Beyond T2 with three-electron density matrices: HCPH⁺, (6e, 6o)

The model geometry is planar Cs, with these bond lengths in Å: C–P 1.55; C–H1 1.07; P–H2 1.38. Angles: H1–C–P 159°, H2–P–C 150°. Dihedral: H1–C–P–H2 180°. H is the Coulomb Hamiltonian of 6 electrons in the 6 natural orbitals of a ¹A′ CASSCF/cc-pVDZ solution, with 8 inner orbitals (7 a′, 1 a″) kept full. This finite model is defined by its integrals in double precision, and its lower bounds say nothing about the continuum.

Orbitals (Cs labels; main atomic weights):
1 (a′): σ(P–H2); H2 1s 38%, P 3p 32%
2 (a″): π(C–P); P 3p 53%, C 2p 46%
3 (a′): in-plane π(C–P); P 3p 50%, C 2p 37%
4 (a′): in-plane π*(C–P); C 2p 56%, P 3p 29%
5 (a″): π*(C–P); C 2p 52%, P 3p 46%
6 (a′): σ*(P–H2); H2 1s 44%, P 3p 22%

The determinant Φ with occupations |222000⟩ lies at −379.3275 hartree. E is H's lowest singlet eigenvalue, in millihartree (mEh) from there, and −E will be called the correlation energy. How much of the gap that the two-electron conditions leave do the four three-electron conditions close, and which of them matter?

Energy bounds are rounded outwards (lower ones down, upper ones up). The gaps and percentages that follow come from the printed numbers, except the last sentence's shares, which are rounded to add up to 100%.

⟨H⟩ is linear in the one- and two-electron density matrices (the moments), so its minimum under conditions that every state obeys is a lower bound, here certified in interval arithmetic. The minimizing moments are called the optimum. With annihilators a, occupations n = a†a and their total N, ⟨B†B⟩ ≥ 0 for any linear combination B of monomials aa (D), a†a† (Q) or a†a (G). For aaa (T1) or a†aa (T2), the three-electron terms cancel in ⟨B†B + BB†⟩ ≥ 0. The moments are spin-invariant, and obey the sum rules ⟨X(N − 6)⟩ = ⟨XS_z⟩ = 0 for X = 1 or a†a.

Full CI (95 ¹A′ functions) gives a state Ψ with the leading weights |222000⟩ 0.877, |220200⟩ 0.041, |211110⟩ 0.032, |202020⟩ 0.028, |022002⟩ 0.0074, |200220⟩ 0.0047. Ψ proves E ≤ −103.8898 and is numerically exact, so a lower bound's gap to that is its own slack. With two-electron moments alone:
conditions | E ≥ | gap | gap over −E | seconds
DQG | −114.66 | 10.7702 | 10% | 0.09
DQG+T1 | −107.41 | 3.5202 | 3.4% | 0.2
DQG+T1+T2 | −105.149 | 1.2592 | 1.2% | 1.0

T1 and T2 each ask only that a sum of two squares be positive. With three-electron moments as further unknowns, each square can be held positive alone: ⟨B†B⟩ ≥ 0 for B of type aaa (D3) and a†a†a† (Q3), which add up to T1, and a†aa (E3) and a†a†a (F3), which add up to T2. The sum rules, now also with X = a†a†aa, tie the 20 electron triples to the 15 pairs. The unknowns grow from 204 to 1,579, and the new conditions are matrices of these sizes, by spatial symmetry.
operators | a′ | a″
D3, Q3, spin 1/2 | 36 | 34
D3, Q3, spin 3/2 | 8 | 12
E3, F3, spin 1/2 | 112 | 104
E3, F3, spin 3/2 | 44 | 46

Each line below adds some of them to DQG+T1+T2. An eigenvalue is the least value of a condition's mean square over B with coefficients of norm 1, and the last column has those below −10⁻⁵ of the conditions left out, at the optimum found. That optimum is uncertified. Its three-electron moments do not enter ⟨H⟩ and need not be unique, so one violated inequality can sometimes be mended at no cost, even where the whole condition cannot.
added | E ≥ | gap over −E | share of the DQG+T1+T2 gap closed | seconds | eigenvalues
D3 and Q3 | −105.148 | 1.2% | 0.1% | 4.8 | E3 −0.0076, F3 −0.0082
E3 | −103.9561 | 0.064% | 95% | 7.2 | D3 −0.00003, Q3 −0.00045, F3 −0.00070
F3 | −103.9487 | 0.057% | 95% | 7.9 | D3 −0.00032, Q3 −0.00002, E3 −0.00048
E3 and F3 | −103.9012 | 0.011% | 99.1% | 8.2 | D3 −0.00001
all four | −103.9006 | 0.010% | 99.1% | 8.2 | –

With D3 and Q3, the optimum violates F3, for example on orbitals 2 [π(C–P)], 3 [in-plane π(C–P)], 4 [in-plane π*(C–P)] and 5 [π*(C–P)]. Take B₁ = a†₄↑a†₅↓a₂↓, B₂ = a†₄↑a†₅↑a₂↑ and B₃ = a†₃↓a†₄↑a₄↓.
rounded mean of | Ψ | optimum
B₁†B₁ = n₂↓(1−n₄↑)(1−n₅↓) = n₂↓ − n₂↓n₄↑ − n₂↓n₅↓ + n₂↓n₄↑n₅↓ | 0.89739 | 0.89301
B₂†B₂ = n₂↑(1−n₄↑)(1−n₅↑) | 0.88893 | 0.88396
B₃†B₃ = (1−n₃↓)(1−n₄↑)n₄↓ | 0.01303 | 0.01379
B₁†B₂ = −(1−n₄↑)a†₂↓a†₅↑a₅↓a₂↑ | 0.00458 | 0.00402
B₁†B₃ = (1−n₄↑)a†₂↓a†₃↓a₅↓a₄↓ | −0.04257 | −0.04728
B₂†B₃ = (1−n₄↑)a†₂↑a†₃↓a₅↑a₄↓ | −0.09719 | −0.10208
For B = B₁ + 2B₂ + 16B₃, the last column gives ⟨B†B⟩ = 0.89301 + 4×0.88396 + 256×0.01379 + 4×0.00402 − 32×0.04728 − 64×0.10208 = −0.07091, against 0.22471 in Ψ. T2 lets this pass, because the optimum's ⟨BB†⟩ is about 3.3, which makes up for it. Imposing this 3×3 block alone gains next to nothing.

The optima can be compared with Ψ. In this selection, n with no arrow counts both spins, and S is an orbital's spin.
rounded mean of | Ψ | all four | DQG+T1+T2 | DQG
n₁ | 1.974 | 1.974 | 1.974 | 1.967
n₂ | 1.897 | 1.897 | 1.891 | 1.879
n₃ | 1.870 | 1.870 | 1.868 | 1.857
n₄ | 0.130 | 0.130 | 0.133 | 0.146
n₅ | 0.105 | 0.105 | 0.110 | 0.121
n₆ | 0.023 | 0.023 | 0.024 | 0.031
a†₄↑a†₄↓a₃↓a₃↑ | −0.203 | −0.203 | −0.203 | −0.212
a†₅↑a†₅↓a₂↓a₂↑ | −0.173 | −0.173 | −0.176 | −0.179
a†₆↑a†₆↓a₁↓a₁↑ | −0.091 | −0.091 | −0.091 | −0.105
S₂·S₃ | −0.018 | −0.018 | −0.020 | −0.027
S₄·S₅ | −0.018 | −0.018 | −0.020 | −0.023

So −103.9006 ≤ E ≤ −103.8898. The three-electron conditions divide the gap by about 1.2592/0.0108 = 117, for 8.2 times the run time. What is left is the sum of the certificate's squares in Ψ. In the one found, before rounding, F3 holds 50%, E3 holds 44%, D3 holds 3% and Q3 holds 3%.